Two-electron density-matrix bounds for bromoallene (H₂CCCHBr), (8e, 8o)

The model geometry is Cs, with these bond lengths in Å: C1–C2 1.31; C2–C3 1.31; C3–Br 1.89; C1–H1, C1–H2 1.09; C3–H3 1.09. Angles: C1–C2–C3 180°, Br–C3–C2 123°, H1–C1–C2 121°, H3–C3–C2 123°. Dihedrals: H1–C1–C3–Br −90°, H3–C3–C1–H1 90°. H is the Coulomb Hamiltonian of 8 electrons in the 8 natural orbitals of a ¹A′ CASSCF/cc-pVDZ solution, with 24 inner orbitals (18 a′, 6 a″) kept full. This finite model is defined by its integrals in double precision, and its lower bounds say nothing about the continuum.

Orbitals (Cs labels; main atomic weights):
1 (a′): σ(C3–H3); H3 1s 41%, C3 2p 39%
2 (a′): σ(C3–Br); Br 4p 55%, C3 2p 32%
3 (a″): π(C2–C3); C3 2p 54%, C2 2p 44%
4 (a′): π(C1–C2); C1 2p 51%, C2 2p 46%
5 (a′): π*(C1–C2); C1 2p 48%, C2 2p 44%
6 (a″): π*(C2–C3); C2 2p 50%, C3 2p 44%
7 (a′): σ*(C3–Br); Br 4p 36%, C3 2p 30%, C3 2s 19%
8 (a′): σ*(C3–H3); H3 1s 50%, C3 2p 33%

The determinant Φ with occupations |22220000⟩ lies at −2687.6685 hartree. E is H's lowest singlet eigenvalue, in millihartree (mEh) from there, and −E will be called the correlation energy. How closely does each positivity condition bound E, and what does it forbid?

Energy bounds are rounded outwards (lower ones down, upper ones up). The gaps and percentages that follow come from the printed numbers, and are rounded down where marked ≥.

⟨H⟩ is linear in the one- and two-electron density matrices (the moments), so its minimum under conditions that every state obeys is a lower bound, here certified in interval arithmetic. The minimizing moments are called the optimum. With annihilators a, occupations n = a†a and their total N, ⟨B†B⟩ ≥ 0 for any linear combination B of monomials aa (D), a†a† (Q) or a†a (G). For aaa (T1) or a†aa (T2), the three-electron terms cancel in ⟨B†B + BB†⟩ ≥ 0. The moments are spin-invariant, and obey the sum rules ⟨X(N − 8)⟩ = ⟨XS_z⟩ = 0 for X = 1 or a†a. So the 8 electrons form 10 singlet and 18 triplet pairs, as do the 8 holes. The 616 distinct moments fill blocks of these sizes.
operators | A′ | A″
D, Q, spin 0 | 24 | 12
D, Q, spin 1 | 16 | 12
G, spin 0 | 40 | 24
G, spin 1 | 40 | 24
T1, spin 1/2 | 94 | 74
T1, spin 3/2 | 26 | 30
T2, spin 1/2 | 288 | 224
T2, spin 3/2 | 120 | 104

H couples Φ by V = 131 mEh to a function with occupations |22202000⟩ that lies Δ = 615 above it, so those two alone reach about Δ/2 − √(V² + Δ²/4) = −27. Full CI (924 ¹A′ functions) gives a state Ψ with the leading weights |22220000⟩ 0.900, |22202000⟩ 0.036, |22020200⟩ 0.028, |20220020⟩ 0.0092, |02220002⟩ 0.0052, |21120110⟩ 0.0040 and occupations 1.978, 1.967, 1.929, 1.918, 0.083, 0.071, 0.033, 0.020. Ψ proves E ≤ −102.907 and is numerically exact, so a lower bound's gap to that is its own slack. Among cheaper upper bounds, CISD (87 functions) gives −95.8, CISDT (299 functions) gives −96.2 and CISDTQ (625 functions) gives −102.70.

In the ladder, Pauli caps each spin orbital at one electron. An eigenvalue is the least value of a condition's mean square over B with coefficients of norm 1, and the last column has those below −10⁻⁵ of the next two conditions, at each optimum.
conditions | E ≥ | gap | gap over −E | seconds | eigenvalues
D | −3454 | 3351.093 | 3256% | 0.2 | Q −3.0, G −12
D+Pauli | −2377 | 2274.093 | 2210% | 0.1 | Q −1.0, G −5.9
DQ | −717 | 614.093 | 597% | 0.2 | G −1.7, T1 −0.49
DG | −119.72 | 16.813 | 16% | 0.3 | Q −0.046, T1 −0.045
DQG | −115.88 | 12.973 | 13% | 0.3 | T1 −0.0098, T2 −0.016
DQG+T1 | −106.43 | 3.523 | 3.4% | 0.6 | T2 −0.0043
DQG+T2 | −103.333 | 0.426 | 0.41% | 4.1 | T1 −0.00001
DQG+T1+T2 | −103.332 | 0.425 | 0.41% | 4.4 | –

D alone lets orbital 4 [π(C1–C2)] hold 3.84 electrons, and Pauli closes 32% of the D gap.

The D+Pauli optimum violates Q, for example on orbital 4 [π(C1–C2)]. For B = a†₄↑a†₄↓, B†B = (1−n₄↑)(1−n₄↓) = 1 − n₄↑ − n₄↓ + n₄↑n₄↓ has the mean 0.039 in Ψ, but −0.892 in that optimum. In all, Q closes 73% of the D+Pauli gap. Imposing this inequality alone gives E ≥ −2171, or 12% of the gain from Q.

The DQ optimum violates G, for example on orbitals 1 [σ(C3–H3)], 3 [π(C2–C3)] and 6 [π*(C2–C3)]. Take B₁ = a†₁↑a₆↓ and B₂ = a†₁↑a₃↓.
rounded mean of | Ψ | DQ
B₁†B₁ = (1−n₁↑)n₆↓ = n₆↓ − n₁↑n₆↓ | 0.002 | 0.040
B₂†B₂ = (1−n₁↑)n₃↓ = n₃↓ − n₁↑n₃↓ | 0.009 | 0.000
B₁†B₂ = (1 − n₁↑)a†₆↓a₃↓ | 0.000 | 0.172
In the last column B₂ has a mean square of about zero, which by Cauchy–Schwarz leaves no room for such a cross term. For B = B₁ − B₂, ⟨B†B⟩ = 0.040 + 0.000 − 2×0.172 = −0.304, against 0.011 in Ψ. In all, G closes 98% of the DQ gap. Imposing this 2×2 block alone gains next to nothing. All of G on these 3 orbitals gives E ≥ −715, or 0.3% of the gain from G.

The DG optimum violates Q, for example on orbitals 1 [σ(C3–H3)], 3 [π(C2–C3)] and 6 [π*(C2–C3)]. Take B₁ = a†₆↑a†₆↓, B₂ = a†₃↑a†₃↓ and B₃ = a†₁↑a†₁↓.
rounded mean of | Ψ | DG
B₁†B₁ = (1−n₆↑)(1−n₆↓) = 1 − n₆↑ − n₆↓ + n₆↑n₆↓ | 0.959 | 0.956
B₂†B₂ = (1−n₃↑)(1−n₃↓) = 1 − n₃↑ − n₃↓ + n₃↑n₃↓ | 0.030 | 0.029
B₃†B₃ = (1−n₁↑)(1−n₁↓) = 1 − n₁↑ − n₁↓ + n₁↑n₁↓ | 0.008 | 0.011
B₁†B₂ = a₆↓a₆↑a†₃↑a†₃↓ = a†₃↑a†₃↓a₆↓a₆↑ | −0.170 | −0.174
B₁†B₃ = a₆↓a₆↑a†₁↑a†₁↓ = a†₁↑a†₁↓a₆↓a₆↑ | −0.013 | −0.057
B₂†B₃ = a₃↓a₃↑a†₁↑a†₁↓ = a†₁↑a†₁↓a₃↓a₃↑ | 0.003 | −0.006
For B = B₁ + 4B₂ + 3B₃, the last column gives ⟨B†B⟩ = 0.956 + 16×0.029 + 9×0.011 − 8×0.174 − 6×0.057 − 24×0.006 = −0.359, against 0.145 in Ψ. In all, Q closes 23% of the DG gap. Imposing this 3×3 block alone gives E ≥ −119.18, or 14% of the gain from Q. All of Q on these 3 orbitals gives E ≥ −119.16, or 15% of that gain.

The DQG optimum violates T1, for example on orbitals 3 [π(C2–C3)], 4 [π(C1–C2)], 5 [π*(C1–C2)] and 6 [π*(C2–C3)]. Take B₁ = a₅↑a₃↓a₃↑ and B₂ = a₆↑a₄↓a₃↑ (braces are anticommutators).
rounded mean of | Ψ | DQG
{B₁†, B₁} = n₃↑n₃↓n₅↑ + (1−n₃↑)(1−n₃↓)(1−n₅↑) = 1 − n₃↑ − n₃↓ − n₅↑ + n₃↑n₃↓ + n₃↑n₅↑ + n₃↓n₅↑ | 0.0680 | 0.0594
{B₂†, B₂} = n₃↑n₄↓n₆↑ + (1−n₃↑)(1−n₄↓)(1−n₆↑) | 0.0022 | 0.0010
{B₁†, B₂} = [n₃↑ + (1−n₃↑)]a†₃↓a†₅↑a₆↑a₄↓ = a†₃↓a†₅↑a₆↑a₄↓ | −0.0077 | −0.0148
In the last column the cross term's size exceeds the Cauchy–Schwarz limit √(0.0594×0.0010) = 0.0077. For B = B₁ + 3B₂, ⟨B†B + BB†⟩ = 0.0594 + 9×0.0010 − 6×0.0148 = −0.0204, against 0.0416 in Ψ. In all, T1 closes 73% of the DQG gap. Imposing this 2×2 block alone gives E ≥ −115.81, or 0.7% of the gain from T1. All of T1 on these 4 orbitals gives E ≥ −115.26, or 6.6% of that gain.

The DQG optimum violates T2, for example on orbitals 3 [π(C2–C3)], 4 [π(C1–C2)], 5 [π*(C1–C2)] and 6 [π*(C2–C3)]. Take B₁ = a†₅↓a₆↑a₄↑ and B₂ = a†₆↓a₆↑a₃↑.
rounded mean of | Ψ | DQG
{B₁†, B₁} = n₄↑(1−n₅↓)n₆↑ + (1−n₄↑)n₅↓(1−n₆↑) = n₅↓ − n₄↑n₅↓ + n₄↑n₆↑ − n₅↓n₆↑ | 0.0707 | 0.0656
{B₂†, B₂} = n₃↑n₆↑(1−n₆↓) + (1−n₃↑)(1−n₆↑)n₆↓ | 0.0028 | 0.0004
{B₁†, B₂} = −[n₆↑ + (1−n₆↑)]a†₄↑a†₆↓a₅↓a₃↑ = −a†₄↑a†₆↓a₅↓a₃↑ | 0.0077 | 0.0148
In the last column the cross term's size exceeds the Cauchy–Schwarz limit √(0.0656×0.0004) = 0.0051. For B = B₁ − 3B₂, ⟨B†B + BB†⟩ = 0.0656 + 9×0.0004 − 6×0.0148 = −0.0196, against 0.0497 in Ψ. In all, T2 closes 97% of the DQG gap. Imposing this 2×2 block alone gives E ≥ −115.72, or 1.3% of the gain from T2. All of T2 on these 4 orbitals gives E ≥ −115.25, or 5.0% of that gain.

T2 closes 88% of the DQG+T1 gap. Its eigenvalue −0.0043 at that optimum belongs to B = 0.44 n₅↓a₄↑ + 0.43 n₅↑a₄↑ − 0.43 n₄↓a₄↑ − 0.26 a†₄↓a₅↓a₅↑ + 0.21 n₅↓a₅↑ + …

The optima's moments, here and above, are uncertified. In this selection, n with no arrow counts both spins.
rounded mean of | Ψ | DQG+T1+T2 | DQG+T1 | DQG | DQ
n₁ | 1.978 | 1.978 | 1.976 | 1.974 | 1.567
n₂ | 1.967 | 1.966 | 1.964 | 1.962 | 1.569
n₃ | 1.929 | 1.929 | 1.925 | 1.917 | 1.396
n₄ | 1.918 | 1.917 | 1.915 | 1.913 | 1.022
n₅ | 0.083 | 0.084 | 0.087 | 0.088 | 0.986
n₆ | 0.071 | 0.072 | 0.075 | 0.082 | 0.604
n₇ | 0.033 | 0.034 | 0.037 | 0.039 | 0.431
n₈ | 0.020 | 0.020 | 0.021 | 0.025 | 0.426
a†₅↑a†₅↓a₄↓a₄↑ | −0.192 | −0.193 | −0.195 | −0.197 | 0.028
a†₆↑a†₆↓a₃↓a₃↑ | −0.170 | −0.170 | −0.171 | −0.172 | −0.263
a†₇↑a†₇↓a₂↓a₂↑ | −0.100 | −0.100 | −0.102 | −0.107 | −0.132

So −103.332 ≤ E ≤ −102.907. CISD provably holds at least 95.8/115.88 ≥ 82.6% of the correlation energy by DQG, and 95.8/103.332 ≥ 92.7% by DQG+T1+T2.